Closed-form bounds for a benzenoid C₃₀H₁₈ hydrocarbon of seven rings in the Hubbard model

The molecule is C₃₀H₁₈, with the SMILES c1ccc2c(c1)ccc1c3cc4c5ccccc5c5ccccc5c4cc3ccc21. Its 30 carbons, numbered in that order, have one π orbital each, and the 36 bonds are 1–2–3–4–5–6, 7–8–…–30, 1–6, 4–30, 5–7, 9–30, 10–27, 12–25, 13–18 and 19–24. The Hamiltonian is H = −t Σ hᵢⱼ + U Σ nᵢ↑nᵢ↓, where hᵢⱼ = Σσ (c†ᵢσ cⱼσ + h.c.) hops along a bond. Here t = 1 and U = 2, so energies are in units of t.

We bracket E₀, the lowest energy of this finite lattice model with 30 π electrons, from the bond graph and its spectrum. Working figures are rounded, while bounds come from interval arithmetic.

Bounds are rounded outwards (lower ones down, upper ones up), and working figures to the nearest. Gaps and percentages come from the printed bounds, and a percentage after “at least” is rounded down.

The graph is bipartite, with the 15 atoms 1, 3, 5, 8, 10, 12, 14, 16, 18, 20, 22, 24, 26, 28 and 30 on one sublattice and 15 on the other, so by Lieb's theorem the ground state has spin 0. Its adjacency matrix A has no zero eigenvalues, and the eigenvalues are ±x, where y = x² solves y¹⁵ − 36y¹⁴ + 576y¹³ − … − 1225 = 0. So x = 2.5854, 2.4354, 2.1262, 1.9713, 1.7567, 1.5568, 1.3808, 1.3353, 1.3049, 1.1429, 0.9311, 0.8480, 0.7298, 0.6605 and 0.4634. Dropping the repulsion gives E₀ ≥ −2Σx ≥ −42.457.

At half filling the repulsion equals Σ(nᵢ − 1)². Give each atom all of its repulsion and half of each hop. Its d neighbours act as one orbital with hopping √d/2, so that star's lowest energy is 0.5 − √(0.25 + d). With 18 of degree 2 and 12 of degree 3, E₀ ≥ −18×1.0000 − 12×1.3028 = −33.6336.

Langer and Mattis's bound splits H − 15 by spin, into two copies of Tσ + 0.5Σsᵢ(nᵢσ − ½), where Tσ is one spin's hopping and sᵢ = 2nᵢ,−σ − 1 = ±1 is conserved. With s the diagonal matrix of those signs, each is at least −½tr√(A² + 0.25 − 0.5(As + sA)). Changing sign on one sublattice reverses only the last term, so by concavity it can be dropped:
E₀ ≥ 15 − tr√(A² + 0.25) ≈ 15 − 2(2.6333 + 2.4862 + 2.1842 + 2.0337 + 1.8265 + 1.6351 + 1.4685 + 1.4258 + 1.3974 + 1.2475 + 1.0569 + 0.9844 + 0.8847 + 0.8284 + 0.6817) = −30.5486, and the certified bound is E₀ ≥ −30.549.

From above, the free determinant has double occupancy 1/4 on each atom, so E₀ ≤ 15 − 2Σx ≤ −27.456.

The free determinant Φ can also be mixed with Σ(nᵢ↑ − ½)(nᵢ↓ − ½)Φ. Φ's bond orders pᵢⱼ = (sign A)ᵢⱼ run from 0.422 on 24–25 to 0.756 on 28–29. Before rounding, they have Σp⁴ = 5.050 over all pairs and Σp³ = 7.865 over bonds. By Wick's theorem the new state has norm² v = (30 + 2×5.050)/16 = 2.506, and lies (42.457 + 2×7.865)/(4v) = 5.805 above Φ. This two-state mixture has about −27.457 + 2.9025 − √(2.9025² + 4v), and gives E₀ ≤ −28.849.

With the two-state mixture, −30.549 ≤ E₀ ≤ −28.849, a gap of 5.9% of that state's binding energy from separate atoms. A matrix-product state of bond dimension 200 reaches −29.260, so at least 24% of that gap is on the upper side. The ground state is also a trial state at any other U′, with energy E₀ + (U′ − 2)D, where D = Σ⟨nᵢ↑nᵢ↓⟩. Langer and Mattis's bound is −38.915 at U′ = 0.5 and −23.177 at U′ = 4, so (−23.177 + 29.260)/2 ≤ D ≤ (−29.260 + 38.915)/1.5. The mean double occupancy D/30 therefore lies between 0.101 and 0.215.